Two-electron density-matrix bounds for hydrogen peroxide (HOOH), (10e, 8o)

The model geometry is C2, with these bond lengths in Å: O1–O2 1.42; O1–H1, O2–H2 0.97. Angle: H1–O1–O2 101°. Dihedral: H1–O1–O2–H2 −117°. H is the Coulomb Hamiltonian of 10 electrons in the 8 natural orbitals of a ¹A CASSCF/cc-pVDZ solution, with 4 inner orbitals (2 a, 2 b) kept full. This finite model is defined by its integrals in double precision, and its lower bounds say nothing about the continuum.

Orbitals (C2 labels; main atomic weights):
1 (a): mainly s; O 2s 88%
2 (b): mainly s; O 2s 78%, O 2p 21%
3 (b): σ(O–H); O 2p 65%, H 1s 28%
4 (a): σ(O–H); O 2p 69%, H 1s 28%
5 (a): σ(O1–O2); O 2p 97%
6 (b): σ*(O1–O2); O 2p 87%, O 2s 10%
7 (a): σ*(O–H); H 1s 56%, O 2p 23%, non-valence 11%
8 (b): σ*(O–H); H 1s 63%, O 2p 21%

The determinant Φ with occupations |22222000⟩ lies at −150.7831 hartree. E is H's lowest singlet eigenvalue, in millihartree (mEh) from there, and −E will be called the correlation energy. How closely does each positivity condition bound E, and what does it forbid?

Energy bounds are rounded outwards (lower ones down, upper ones up). The gaps and percentages that follow come from the printed numbers, and are rounded down where marked ≥.

⟨H⟩ is linear in the one- and two-electron density matrices (the moments), so its minimum under conditions that every state obeys is a lower bound, here certified in interval arithmetic. The minimizing moments are called the optimum. With annihilators a, occupations n = a†a and their total N, ⟨B†B⟩ ≥ 0 for any linear combination B of monomials aa (D), a†a† (Q) or a†a (G). For aaa (T1) or a†aa (T2), the three-electron terms cancel in ⟨B†B + BB†⟩ ≥ 0. The moments are spin-invariant, and obey the sum rules ⟨X(N − 10)⟩ = ⟨XS_z⟩ = 0 for X = 1 or a†a. So the 10 electrons form 15 singlet and 30 triplet pairs, and the 6 holes 6 and 9. The 580 distinct moments fill blocks of these sizes.
operators | A | B
D, Q, spin 0 | 20 | 16
D, Q, spin 1 | 12 | 16
G, spin 0 | 32 | 32
G, spin 1 | 32 | 32
T1, spin 1/2 | 84 | 84
T1, spin 3/2 | 28 | 28
T2, spin 1/2 | 256 | 256
T2, spin 3/2 | 112 | 112

H couples Φ by V = 239 mEh to a function with occupations |22220200⟩ that lies Δ = 1307 above it, so those two alone reach about Δ/2 − √(V² + Δ²/4) = −42. Full CI (600 ¹A functions) gives a state Ψ with the leading weights |22222000⟩ 0.946, |22220200⟩ 0.025, |22112011⟩ 0.0094, |22211101⟩ 0.0037, |22121110⟩ 0.0035, |22202020⟩ 0.0028 and occupations 1.998, 1.997, 1.977, 1.975, 1.941, 0.062, 0.025, 0.024. Ψ proves E ≤ −107.077 and is numerically exact, so a lower bound's gap to that is its own slack. Among cheaper upper bounds, CISD (72 functions) gives −103.3, CISDT (236 functions) gives −103.7 and CISDTQ (461 functions) gives −107.043.

In the ladder, Pauli caps each spin orbital at one electron. An eigenvalue is the least value of a condition's mean square over B with coefficients of norm 1, and the last column has those below −10⁻⁵ of the next two conditions, at each optimum.
conditions | E ≥ | gap | gap over −E | seconds | eigenvalues
D | −12275 | 12167.923 | 11364% | 0.2 | Q −4.0, G −20
D+Pauli | −8265 | 8157.923 | 7619% | 0.2 | Q −1.0, G −7.2
DQ | −370 | 262.923 | 246% | 0.2 | G −0.74, T1 −0.31
DG | −131.8 | 24.723 | 23% | 0.4 | Q −0.041, T1 −0.032
DQG | −113.13 | 6.053 | 5.7% | 0.4 | T1 −0.0031, T2 −0.0060
DQG+T1 | −110.58 | 3.503 | 3.3% | 0.9 | T2 −0.0020
DQG+T2 | −107.363 | 0.286 | 0.27% | 5.2 | –
DQG+T1+T2 | −107.362 | 0.285 | 0.27% | 6.3 | –

D alone lets orbital 1 [mainly s] hold 3.37 electrons, and Pauli closes 33% of the D gap.

The D+Pauli optimum violates Q, for example on orbitals 1 [mainly s] and 4 [σ(O–H)]. For B = a†₁↑a†₄↑, B†B = (1−n₁↑)(1−n₄↑) = 1 − n₁↑ − n₄↑ + n₁↑n₄↑ has the rounded mean 0.000 in Ψ, but −0.834 in that optimum. In all, Q closes 97% of the D+Pauli gap. Imposing this inequality alone gives E ≥ −8212, or 0.7% of the gain from Q. All of Q on these 2 orbitals gives E ≥ −8187, or 1.0% of that gain.

The DQ optimum violates G, for example on orbitals 7, 8 [σ*(O–H)]. Take B₁ = a†₈↓a₇↓ and B₂ = a†₇↑a₈↑.
rounded mean of | Ψ | DQ
B₁†B₁ = n₇↓(1−n₈↓) = n₇↓ − n₇↓n₈↓ | 0.012 | 0.012
B₂†B₂ = (1−n₇↑)n₈↑ = n₈↑ − n₇↑n₈↑ | 0.012 | 0.010
B₁†B₂ = a†₇↓a₈↓a†₇↑a₈↑ = a†₇↑a†₇↓a₈↓a₈↑ | 0.005 | −0.237
In the last column the cross term's size exceeds the Cauchy–Schwarz limit √(0.012×0.010) = 0.011. For B = B₁ + B₂, ⟨B†B⟩ = 0.012 + 0.010 − 2×0.237 = −0.452, against 0.034 in Ψ. In all, G closes 98% of the DQ gap. Imposing this 2×2 block alone gives E ≥ −367, or 1.2% of the gain from G. All of G on these 2 orbitals gives E ≥ −367, or 1.2% of that gain.

The DG optimum violates Q, for example on orbitals 2 [mainly s], 5 [σ(O1–O2)] and 6 [σ*(O1–O2)]. Take B₁ = a†₆↑a†₆↓, B₂ = a†₅↑a†₅↓ and B₃ = a†₂↑a†₂↓.
rounded mean of | Ψ | DG
B₁†B₁ = (1−n₆↑)(1−n₆↓) = 1 − n₆↑ − n₆↓ + n₆↑n₆↓ | 0.965 | 0.951
B₂†B₂ = (1−n₅↑)(1−n₅↓) = 1 − n₅↑ − n₅↓ + n₅↑n₅↓ | 0.025 | 0.026
B₃†B₃ = (1−n₂↑)(1−n₂↓) = 1 − n₂↑ − n₂↓ + n₂↑n₂↓ | 0.001 | 0.005
B₁†B₂ = a₆↓a₆↑a†₅↑a†₅↓ = a†₅↑a†₅↓a₆↓a₆↑ | −0.156 | −0.171
B₁†B₃ = a₆↓a₆↑a†₂↑a†₂↓ = a†₂↑a†₂↓a₆↓a₆↑ | −0.026 | −0.073
B₂†B₃ = a₅↓a₅↑a†₂↑a†₂↓ = a†₂↑a†₂↓a₅↓a₅↑ | 0.004 | −0.004
For B = B₁ + 3B₂ + 3B₃, the last column gives ⟨B†B⟩ = 0.951 + 9×0.026 + 9×0.005 − 6×0.171 − 6×0.073 − 18×0.004 = −0.306, against 0.179 in Ψ. In all, Q closes 76% of the DG gap. Imposing this 3×3 block alone gives E ≥ −129.0, or 15% of the gain from Q. All of Q on these 3 orbitals gives E ≥ −128.6, or 17% of that gain.

The DQG optimum violates T1, for example on orbitals 3, 4 [σ(O–H)], 5 [σ(O1–O2)], 6 [σ*(O1–O2)] and 7, 8 [σ*(O–H)]. Take B₁ = a₈↑a₆↑a₄↓, B₂ = a₇↑a₆↑a₃↓ and B₃ = a₆↓a₆↑a₅↑ (braces are anticommutators).
rounded mean of | Ψ | DQG
{B₁†, B₁} = n₄↓n₆↑n₈↑ + (1−n₄↓)(1−n₆↑)(1−n₈↑) = 1 − n₄↓ − n₆↑ − n₈↑ + n₄↓n₆↑ + n₄↓n₈↑ + n₆↑n₈↑ | 0.0062 | 0.0057
{B₂†, B₂} = n₃↓n₆↑n₇↑ + (1−n₃↓)(1−n₆↑)(1−n₇↑) | 0.0057 | 0.0054
{B₃†, B₃} = n₅↑n₆↑n₆↓ + (1−n₅↑)(1−n₆↑)(1−n₆↓) | 0.0015 | 0.0015
{B₁†, B₂} = [n₆↑ + (1−n₆↑)]a†₄↓a†₈↑a₇↑a₃↓ = a†₄↓a†₈↑a₇↑a₃↓ | 0.0048 | 0.0044
{B₁†, B₃} = [n₆↑ + (1−n₆↑)]a†₄↓a†₈↑a₆↓a₅↑ = a†₄↓a†₈↑a₆↓a₅↑ | 0.0003 | 0.0020
{B₂†, B₃} = [n₆↑ + (1−n₆↑)]a†₃↓a†₇↑a₆↓a₅↑ = a†₃↓a†₇↑a₆↓a₅↑ | −0.0003 | −0.0017
For B = B₁ − B₂ − B₃, the last column gives ⟨B†B + BB†⟩ = 0.0057 + 0.0054 + 0.0015 − 2×0.0044 − 2×0.0020 − 2×0.0017 = −0.0036, against 0.0026 in Ψ. In all, T1 closes 42% of the DQG gap. Imposing this 3×3 block alone gives E ≥ −113.08, or 2.0% of the gain from T1. All of T1 on these 6 orbitals gives E ≥ −112.23, or 35% of that gain.

The DQG optimum violates T2, for example on orbitals 4 [σ(O–H)], 5 [σ(O1–O2)], 6 [σ*(O1–O2)] and 8 [σ*(O–H)]. Take B₁ = a†₅↓a₈↓a₅↑ and B₂ = a†₄↑a₆↑a₅↑.
rounded mean of | Ψ | DQG
{B₁†, B₁} = n₅↑(1−n₅↓)n₈↓ + (1−n₅↑)n₅↓(1−n₈↓) = n₅↓ − n₅↑n₅↓ + n₅↑n₈↓ − n₅↓n₈↓ | 0.0033 | 0.0022
{B₂†, B₂} = (1−n₄↑)n₅↑n₆↑ + n₄↑(1−n₅↑)(1−n₆↑) | 0.0008 | 0.0005
{B₁†, B₂} = −[n₅↑ + (1−n₅↑)]a†₄↑a†₈↓a₆↑a₅↓ = −a†₄↑a†₈↓a₆↑a₅↓ | −0.0003 | −0.0020
In the last column the cross term's size exceeds the Cauchy–Schwarz limit √(0.0022×0.0005) = 0.0010. For B = B₁ + B₂, ⟨B†B + BB†⟩ = 0.0022 + 0.0005 − 2×0.0020 = −0.0013, against 0.0035 in Ψ. In all, T2 closes 95% of the DQG gap. Imposing this 2×2 block alone gains next to nothing. All of T2 on these 4 orbitals gives E ≥ −112.84, or 5.0% of the gain from T2.

The DQG+T1 optimum violates T2, for example on orbitals 5 [σ(O1–O2)], 6 [σ*(O1–O2)] and 7, 8 [σ*(O–H)]. Take B₁ = a†₈↓a₈↑a₆↑, B₂ = a†₇↓a₇↑a₆↑ and B₃ = a†₅↓a₆↑a₅↑.
rounded mean of | Ψ | DQG+T1
{B₁†, B₁} = n₆↑n₈↑(1−n₈↓) + (1−n₆↑)(1−n₈↑)n₈↓ = n₈↓ + n₆↑n₈↑ − n₆↑n₈↓ − n₈↑n₈↓ | 0.00608 | 0.00472
{B₂†, B₂} = n₆↑n₇↑(1−n₇↓) + (1−n₆↑)(1−n₇↑)n₇↓ | 0.00600 | 0.00460
{B₃†, B₃} = n₅↑(1−n₅↓)n₆↑ + (1−n₅↑)n₅↓(1−n₆↑) | 0.00086 | 0.00122
{B₁†, B₂} = [n₆↑ + (1−n₆↑)]a†₇↓a†₈↑a₈↓a₇↑ = a†₇↓a†₈↑a₈↓a₇↑ | −0.00495 | −0.00400
{B₁†, B₃} = −[n₆↑ + (1−n₆↑)]a†₅↓a†₈↑a₈↓a₅↑ = −a†₅↓a†₈↑a₈↓a₅↑ | −0.00051 | −0.00083
{B₂†, B₃} = −[n₆↑ + (1−n₆↑)]a†₅↓a†₇↑a₇↓a₅↑ = −a†₅↓a†₇↑a₇↓a₅↑ | −0.00048 | −0.00075
For B = B₁ + B₂ + B₃, the last column gives ⟨B†B + BB†⟩ = 0.00472 + 0.00460 + 0.00122 − 2×0.00400 − 2×0.00083 − 2×0.00075 = −0.00062, against 0.00106 in Ψ. In all, T2 closes 92% of the DQG+T1 gap. Imposing this 3×3 block alone gains next to nothing. All of T2 on these 4 orbitals gains next to nothing.

The optima's moments, here and above, are uncertified. In this selection, n with no arrow counts both spins, and S is an orbital's spin.
rounded mean of | Ψ | DQG+T1+T2 | DQG+T1 | DQG | DQ
n₁ | 1.998 | 1.998 | 1.998 | 1.998 | 1.936
n₂ | 1.997 | 1.997 | 1.997 | 1.996 | 1.882
n₃ | 1.977 | 1.977 | 1.976 | 1.975 | 1.636
n₄ | 1.975 | 1.975 | 1.973 | 1.973 | 1.618
n₅ | 1.941 | 1.941 | 1.939 | 1.938 | 1.762
n₆ | 0.062 | 0.062 | 0.065 | 0.066 | 0.336
n₇ | 0.025 | 0.025 | 0.026 | 0.026 | 0.416
n₈ | 0.024 | 0.025 | 0.026 | 0.027 | 0.414
a†₆↑a†₆↓a₅↓a₅↑ | −0.156 | −0.156 | −0.158 | −0.160 | −0.334
a†₇↑a†₇↓a₄↓a₄↑ | −0.053 | −0.053 | −0.054 | −0.054 | −0.411
a†₈↑a†₈↓a₄↓a₄↑ | −0.049 | −0.049 | −0.049 | −0.048 | 0.272
S₇·S₈ | −0.007 | −0.007 | −0.006 | −0.007 | 0.124
S₃·S₄ | −0.007 | −0.007 | −0.006 | −0.008 | 0.108

So −107.362 ≤ E ≤ −107.077. CISD provably holds at least 103.3/113.13 ≥ 91.3% of the correlation energy by DQG, and 103.3/107.362 ≥ 96.2% by DQG+T1+T2.